Rabi model: which of two sectors lies lower

A doublet (σz = ±1, σ₊ = σ₋† = |↑⟩⟨↓|) couples to an untruncated oscillator a. In units of a's quantum,
H = a†a + 0.1σz + 0.6(a + a†)(σ₊ + σ₋).
E₁ is the lowest energy among the states that H connects to |0,↓⟩ (no quanta), and E₂ the same for |0,↑⟩. Enclose E₂ − E₁.

Bounds, which may include a small safety margin, are rounded outwards (lower ones down, upper ones up), and pivots are rounded down. Gaps come from the printed numbers.

First sector. aσ₊ annihilates |0,↓⟩, and a†σ₊ and a†σ₋ alternately generate |0,↓⟩, |1,↑⟩, |2,↓⟩, |3,↑⟩, |4,↓⟩, …. In this chain d(n) = ⟨n|H|n⟩ and β(n) = ⟨n−1|H|n⟩², counting sites from 0.
|2j,↓⟩: d(2j) = 2j − 0.1, β(2j) = 0.36(2j).
|2j+1,↑⟩: d(2j+1) = (2j+1) + 0.1 = 2j + 1.1, β(2j+1) = 0.36(2j+1).
Thus d = −0.1, 1.1, 1.9, 3.1, 3.9, 5.1, 5.9, 7.1, … and β = 0, 0.36, 0.72, 1.08, 1.44, 1.8, 2.16, 2.52, ….

Second sector. aσ₋ annihilates |0,↑⟩, and a†σ₋ and a†σ₊ alternately generate |0,↑⟩, |1,↓⟩, |2,↑⟩, |3,↓⟩, |4,↑⟩, ….
|2j,↑⟩: d(2j) = 2j + 0.1, β(2j) = 0.36(2j).
|2j+1,↓⟩: d(2j+1) = (2j+1) − 0.1 = 2j + 0.9, β(2j+1) = 0.36(2j+1).
Thus d = 0.1, 0.9, 2.1, 2.9, 4.1, 4.9, 6.1, 6.9, … and β = 0, 0.36, 0.72, 1.08, 1.44, 1.8, 2.16, 2.52, ….

In the first sector, ψ = (20, −10, 4, −1) has Σψ² = 517 and Σdψ² = −40 + 110 + 30.4 + 3.1 = 103.5, and the links subtract 2(200√0.36 + 40√0.72 + 4√1.08) ≥ 316.19, so ⟨H⟩ ≤ (103.5 − 316.19)/517 ≤ −0.411. For any weight q > 0, a link can lower the energy by at most qψ(n)² + (β/q)ψ(n−1)², by a completed square. So H ≥ diag R, with R(n) = d(n) − q(n) − β(n+1)/q(n+1) and q(0) = 0. In the second sector, q(2j) = 0.9(2j) and q(2j+1) = 0.9(2j+1) give
R(2j) = 2j + 0.1 − 0.9(2j) − 0.4 = 0.2j − 0.3,
R(2j+1) = 2j + 0.9 − 0.9(2j+1) − 0.4 = 0.2j − 0.4.
Beyond site 4, R(n) ≥ R(5) = 0 ≥ x = −0.318, so there the pivots of H − x, eliminated inwards by p(n) = d(n) − x − β(n+1)/p(n+1), are at least q(n). From q(5) = 4.5, rounding down:
p(4): 4.418 − 1.8/4.5 → 4.018
p(3): 3.218 − 1.44/4.018 → 2.859
p(2): 2.418 − 1.08/2.859 → 2.04
p(1): 1.218 − 0.72/2.04 → 0.865
p(0): 0.418 − 0.36/0.865 → 0.001
All are positive, so E₂ ≥ −0.318 > −0.411 ≥ E₁.

Conversely, for E₂, ψ = (50, −35, 14, −5, 1) has Σψ² = 3947 and Σdψ² = 250 + 1102.5 + 411.6 + 72.5 + 4.1 = 1840.7, and the links subtract 2(1750√0.36 + 490√0.72 + 70√1.08 + 5√1.44) ≥ 3089, so ⟨H⟩ ≤ (1840.7 − 3089)/3947 ≤ −0.316. For E₁, q(2j) = 0.9(2j) and q(2j+1) = 0.9(2j+1) give
R(2j) = 2j − 0.1 − 0.9(2j) − 0.4 = 0.2j − 0.5,
R(2j+1) = 2j + 1.1 − 0.9(2j+1) − 0.4 = 0.2j − 0.2.
Beyond site 3, R(n) ≥ R(4) = −0.1 ≥ x = −0.415, and from q(4) = 3.6:
p(3): 3.515 − 1.44/3.6 → 3.115
p(2): 2.315 − 1.08/3.115 → 1.968
p(1): 1.515 − 0.72/1.968 → 1.149
p(0): 0.315 − 0.36/1.149 → 0.001
Hence 0.093 ≤ E₂ − E₁ ≤ −0.316 + 0.415 = 0.099.

With more digits, and the two gaps' sum relative to the splitting of about 0.0967:
last site kept | E₁ | E₂ | both gaps/splitting | decided | time
1 | [−0.422, −0.348] | [−0.34, −0.22] | 2.0 | yes | 6 ms
2 | [−0.416, −0.402] | [−0.319, −0.299] | 0.35 | yes | 6 ms
3 | [−0.4137, −0.4122] | [−0.3172, −0.3146] | 0.042 | yes | 7 ms
4 | [−0.41356, −0.41341] | [−0.31682, −0.31658] | 0.0040 | yes | 8 ms
6 | [−0.41353778, −0.41353718] | [−0.3167958, −0.3167947] | 1.8e-5 | yes | 7 ms
So 0.0967413 ≤ E₂ − E₁ ≤ 0.0967431 from the last row, against 0.2 without the coupling. The last row's upper states have ⟨a†a⟩ ≈ 0.296 and ⟨σz⟩ ≈ −0.581, against ⟨a†a⟩ ≈ 0.435 and ⟨σz⟩ ≈ 0.374 (uncertified).

With the couplings scaled by λ:
λ | E₂ − E₁
0.25 | [0.190, 0.191]
0.5 | [0.166, 0.167]
0.75 | [0.132, 0.133]
1 | [0.0967, 0.0968]
1.25 | [0.0647, 0.0648]
1.5 | [0.0395, 0.0396]
2 | [0.0112, 0.0113]